Local energies of the spin-(3/2, ½) Ising–Heisenberg dimerized J₁–J₂ chain with a field along z

Each cell n ∈ ℤ has spins aₙ and bₙ of lengths 3/2 and ½ (ħ = 1), and

H = Σₙ [aᶻₙbᶻₙ + 0.5 bₙ·aₙ₊₁ − 0.5 (aₙ·aₙ₊₁ + bₙ·bₙ₊₁) − aᶻₙ − bᶻₙ].

Bound the ground-state energy per cell, e, by Barta's inequality with Jastrow functions.

Bounds are rounded outwards (lower ones down, upper ones and ⟨H⟩ up). Gaps come from the printed bounds.

Turning every aₙ by π about z leaves no positive off-diagonal element. The ground state is then nonnegative, so for any ψ > 0, e is an average of the local energy Hψ/ψ per cell over configurations, and at least its minimum. For spins of length s and z component m, put ψ = φ Π √binomial(2s, s + m). A step from m to m ± 1 then contributes s ∓ m in place of a square root. A pattern lists the sites in the order a₁, b₁, a₂, … and repeats. Single and double arrows are m = ±½ and ±3/2.

For φ = 1 the local energy is −2.125 on ⇑↑, −4.125 on ⇑↓, −0.125 on ↓↓, 1.875 on ⇓↓, −3.125 on ⇑↑⇑↓ and −2.625 on ⇑↑↑↓, and a search of all patterns finds nothing lower than −4.125.

For φ = Πₙ u^(bᶻₙ) v^((aᶻₙ)²), lowering bᶻₙ and raising aᶻₙ₊₁ multiplies φ by u⁻¹ v^(2aᶻₙ₊₁ + 1); lowering aᶻₙ and raising aᶻₙ₊₁, by v^(−2aᶻₙ + 2aᶻₙ₊₁ + 2); lowering bᶻₙ and raising bᶻₙ₊₁, by 1 (with the values before the move).

pattern | local energy | at u = 2/5, v = 5/4
⇑↑ | −2.125 | −2.1250
⇑↓ | −3.375 − 0.75uv⁻² | −3.5670
↑↑ | −0.875 − 0.25u⁻¹v² − v² | −3.4141
↑↓ | −0.625 − v² − 0.5u | −2.3875
↓↑ | −0.625 − 0.5u⁻¹ − v² | −3.4375

Each piece of the local energy depends on at most three consecutive spins, so a configuration is a path through overlapping words, and the lowest is a cycle. The table shows a few, including the lowest from a search of them all, the pattern ⇑↓, so e ≥ −3.567.

For φ = Πₙ u^(bᶻₙ) v^((aᶻₙ)²) w^(2 aᶻₙbᶻₙ) t^(2 bᶻₙaᶻₙ₊₁), lowering bᶻₙ and raising aᶻₙ₊₁ multiplies φ by u⁻¹ v^(2aᶻₙ₊₁ + 1) w^(−2aᶻₙ + 2bᶻₙ₊₁) t^(−2aᶻₙ₊₁ − 1); lowering aᶻₙ and raising aᶻₙ₊₁, by v^(−2aᶻₙ + 2aᶻₙ₊₁ + 2) w^(−2bᶻₙ + 2bᶻₙ₊₁) t^(−2bᶻₙ₋₁ + 2bᶻₙ); lowering bᶻₙ and raising bᶻₙ₊₁, by w^(−2aᶻₙ + 2aᶻₙ₊₁) t^(−2aᶻₙ₊₁ + 2aᶻₙ₊₂).

pattern | local energy | at u = 5/14, v = 16/15, w = 11/13, t = 3/4
⇑↑ | −2.125 | −2.1250
⇑↓ | −3.375 − 0.75uv⁻²w⁴t² | −3.4429
↑↑ | −0.875 − 0.25u⁻¹v²t⁻² − v² | −3.4287
↑↓ | −0.625 − v² − 0.5uw² | −1.8906
⇑↑↑↓ | −1.125 − 0.125u⁻¹v²w⁻⁴t⁻² − w⁻²t² − 0.375uv⁻²t² | −3.3579
⇑↑↑↓↓↑ | −7/24 − (1/12)(u⁻¹v²w⁻⁴t⁻² + w⁻²t⁻² + w²t⁻⁴ + v⁴w⁻²t² + uv²t⁻²) − 0.5v⁻²t⁻² − 0.25w⁻² − (1/3)w²t⁻² | −3.3075
⇑↑↑↓⇓↑ | 7/24 − (1/12)(u⁻¹v²w⁻⁴t⁻² + w⁻²t⁻⁴ + w⁴t⁻⁶) − 0.75v⁻⁴t⁻² − 0.5v⁻²w²t⁻² − 0.25w⁻² | −3.1754

With words of five spins, the search finds no cycle below the pattern ⇑↓, so e ≥ −3.4429.

A matrix-product state of bond dimension 32 gives e ≤ −3.4213. Each row below optimizes one factor for every product of z components of its type, but for the conserved total, whose factor affects only ⟨H⟩ and is tuned for that. Distances count places in the order above. The factors printed above were simplified, so a row of the same type can do better. A gap is the distance to −3.4213 as a fraction of |e| ≈ 3.4213.

products | factors | e ≥ | gap | some lowest patterns | ⟨H⟩ in ψ | time without ⟨H⟩
one site, degree ≤ 2 | 2 | −3.551 | 3.8% | ⇑↓, ↓↑ | −2.764 | 0.03 s
pairs, distance ≤ 1 | 4 | −3.439 | 0.52% | ⇑↓, ↑↑, ⇑↑↑↓ | −3.227 | 0.04 s
pairs, distance ≤ 2 | 6 | −3.435 | 0.40% | ⇑↓, ↑↑, ⇑↑↑↓ | −3.243 | 0.07 s
pairs, distance ≤ 3 | 8 | −3.4289 | 0.22% | ⇑↓, ⇑↑⇑↓⇓↑, ⇑↑↑↓⇑↓ | −3.294 | 0.6 s
degree ≤ 4, distance ≤ 1 | 9 | −3.435 | 0.40% | ⇑↓, ↑↑, ⇑↑↑↓ | −3.257 | 0.1 s
degree ≤ 4, distance ≤ 2 | 21 | −3.4276 | 0.18% | ⇑↓, ↑↑, ↓↑ | −3.325 | 1 s

So local energies and that state give −3.4276 ≤ e ≤ −3.4213. The lower bound comes from the optimized factors of the row “degree ≤ 4, distance ≤ 2”, by a separate certificate that is not printed. For comparison, locally translation-invariant density matrices on six spins give e ≥ −3.4227 (0.6 s), a gap of 0.0014, which is 4.5 times narrower than the 0.0063 of local energies. Altogether, with those density matrices, −3.4227 ≤ e ≤ −3.4213.